Gap of a valence-bond solid of spins 2, 3/2 and 5/2

An infinite chain repeats the sites A, B, C, D, of spins 2, 3/2, 2, 5/2. H = Σhᵢ has P(7/2) on AB, P(5/2) + 2P(7/2) on BC, P(7/2) + 2P(9/2) on CD and P(5/2) + 2P(7/2) + 3P(9/2) on DA, where P(J) projects two neighbours on total spin J. Bound the bulk gap Δ.

All bounds are rounded outwards (lower ones down, upper ones up). The percentage width comes from the printed bounds, as does the percentage after “at least”, which is rounded down.

The ground state Ω has n = 1, 2, 2, 3 spin-½ singlets on AB, BC, CD, DA, which caps J at 5/2, 3/2, 5/2, 3/2, and is unique by the AKLT argument. With x = Sᵢ·Sᵢ₊₁:
AB: J = 1/2, 3/2, 5/2, 7/2 has x = −9/2, −3, −1/2, 3, so h = (2x + 9)(x + 3)(2x + 1)/630
BC: J = 1/2, 3/2, 5/2, 7/2 has x = −9/2, −3, −1/2, 3, so h = −(2x + 9)(x + 3)(5x − 29)/630
CD: J = 1/2, 3/2, 5/2, 7/2, 9/2 has x = −7, −11/2, −3, 1/2, 5, so h = −(x + 7)(2x + 11)(x + 3)(22x − 155)/45360
DA: J = 1/2, 3/2, 5/2, 7/2, 9/2 has x = −7, −11/2, −3, 1/2, 5, so h = (x + 7)(2x + 11)(8x² − 70x + 285)/11340

Upper bounds. The single mode ΣuᵢSᵢᶻΩ is orthogonal to Ω. Sᵢᶻ raises a bond's total spin J by at most 1, so the bond costs K|uᵢ − uᵢ₊₁|², with K the product of the top J's probability, the mean squared matrix element and the first penalty. Correlations are ⟨SᵢᶻSⱼᶻ⟩ = (Sᵢ+1)(Sⱼ+1)/3 times −n/(n+2) for each bond between.
bond | J: probability | squared element | K | −n/(n+2)
AB | 1/2: 1/4, 3/2: 2/5, 5/2: 7/20 | 5/2 → 7/2: 8/21 | 2/15 | −1/3
BC | 1/2: 1/2, 3/2: 1/2 | 3/2 → 5/2: 7/10 | 7/20 | −1/2
CD | 1/2: 3/10, 3/2: 21/50, 5/2: 7/25 | 5/2 → 7/2: 6/7 | 6/25 | −1/2
DA | 1/2: 8/15, 3/2: 7/15 | 3/2 → 5/2: 6/5 | 14/25 | −3/5
For uᵢ = (−1)ⁱ a cell has energy 77/15 and squared norm 576/19, so Δ ≤ 1463/8640. Optimizing a plane wave that alters Ω's matrix-product tensors on 1, 2, 3 sites (23, 107, 434 parameters, 0.6 s) gives Δ ≤ 0.160, 0.131, 0.1289 at a phase per cell of 0. On 2 sites, waves with Sᶻ = 0, 1, 2 give 0.131, 0.131, 0.372.

On three sites the penalized spins of the two bonds overlap by 6j symbols. The lowest sectors of h₁ + h₂ with several states in which both bonds can be penalized:
sites | total spin | bond spins | overlaps | least nonzero level
ABC | 3/2 | 7/2 × 5/2,7/2 | [[4√3/35,1/35]] | 1225E³ − 4900E² + 6075E − 2352 = 0, E = 0.8014
ABC | 5/2 | 7/2 × 5/2,7/2 | [[9√3/35,4/35]] | 1225E³ − 4900E² + 5850E − 1932 = 0, E = 0.5455
ABC | 7/2 | 7/2 × 5/2,7/2 | [[2√6/7,2/7]] | 49E³ − 196E² + 213E − 42 = 0, E = 0.2519
BCD | 2 | 5/2,7/2 × 7/2 | [[9√3/35], [4/35]] | 1225E³ − 4900E² + 5850E − 1932 = 0, E = 0.5455
BCD | 3 | 5/2,7/2 × 7/2,9/2 | [[19√15/105,√30/21], [4√3/21,√6/42]] | 735E⁴ − 4410E³ + 8924E² − 6576E + 972 = 0, E = 0.1943
BCD | 4 | 5/2,7/2 × 7/2,9/2 | [[5√5/21,√154/21], [4√11/21,√70/42]] | 441E³ − 2646E² + 4878E − 2672 = 0, E = 0.9989
CDA | 3/2 | 7/2 × 5/2,7/2 | [[9√3/35,4/35]] | 1225E³ − 4900E² + 5850E − 1932 = 0, E = 0.5455
CDA | 5/2 | 7/2,9/2 × 5/2,7/2,9/2 | [[2√3/5,17/45,2√5/63], [√15/14,2√5/63,1/126]] | 0.1735
CDA | 7/2 | 7/2,9/2 × 5/2,7/2,9/2 | [[√6/6,2/3,√110/42], [√165/21,√110/42,1/21]] | 21609E⁴ − 194481E³ + 621173E² − 816242E + 356670 = 0, E = 0.8786
DAB | 1 | 5/2 × 7/2 | [[1/√35]] | 35E² − 70E + 34 = 0, E = (35 − √35)/35
DAB | 2 | 5/2,7/2 × 7/2 | [[9√3/35], [4/35]] | 1225E³ − 4900E² + 5850E − 1932 = 0, E = 0.5455
DAB | 3 | 5/2,7/2,9/2 × 7/2 | [[9√30/70], [4√3/21], [√6/42]] | 735E⁴ − 5145E³ + 11963E² − 10010E + 1728 = 0, E = 0.2296
Over all sectors, listed or not, the nonzero levels are at least 0.2518 on ABC; 0.1942 on BCD; 0.1734 on CDA; 0.2296 on DAB. As H² ≥ Σ(hᵢ + hᵢ₊₁)² − Σhᵢ², and h² is at most its largest weight times h, H² ≥ γH holds with γ, set by DA, equal to 0.1734 + 0.2296 − 3, which is not positive.

Lower bounds. Let εₘ be the least nonzero level of m consecutive terms with open ends. Terms more than 1 apart commute, so their products are ≥ 0, and ‖h‖ ≤ 3. Squaring the block and adding its translates, as Knabe did, then gives Δ ≥ (mεₘ − 3)/(m − 1), which no length below makes positive. More flexibly, a semidefinite program makes Σᵢⱼhᵢhⱼ/(m − |i − j|) − γΣhᵢ/m + Y⊗1 − 1⊗Y ≥ 0 on the block, where Y acts on the excited states of m − 1 terms, within each total spin. Over all translates Y cancels and only distant products are missing, so H² ≥ γH and Δ ≥ γ.
m | largest matrix | εₘ ≥ | its total spin and sites | unknowns in Y | γ | seconds
2 | 5 | 0.1734 | 5/2, CDA | 8 | fails (≈ −0.64) | 0.07
3 | 16 | 0.1628 | 1, BCDA | 124 | 0.0205 | 0.4
4 | 72 | 0.1509 | 5/2, BCDAB | 1959 | 0.1206 | 4
5 | 312 | 0.1534 | 1/2, ABCDAB | – | not run | 1

What mattered at m = 4. Each version of that inequality is limited by a worst block state (uncertified), whose products at distance 0, 1, … add up to about the best γ, in units of its energy. With Y = 0 it has 32, 45, 17, 6% of its energy on successive terms, whereas Y forces equal shares, on average over where the block starts.
version | % of its energy in the leading parts of h | products by distance | γ
Y = 0 | DA(5/2): 42, CD(7/2): 31, AB(7/2): 16, BC(5/2): 6, the rest: 5 | 1.050, −1.251, 0.126, 0.002 | none
no products beyond distance 1 | CD(7/2): 31, DA(5/2): 23, BC(5/2): 20, AB(7/2): 19, the rest: 7 | 1.069, −1.238 | none
full | CD(7/2): 34, DA(5/2): 26, BC(5/2): 20, AB(7/2): 17, the rest: 3 | 1.032, −1.061, 0.147, 0.003 | 0.1206

So 0.1206 ≤ Δ ≤ 0.1289, a width of 6.4% of the upper bound. The bound from the best explicit u above is too high by at least 31%.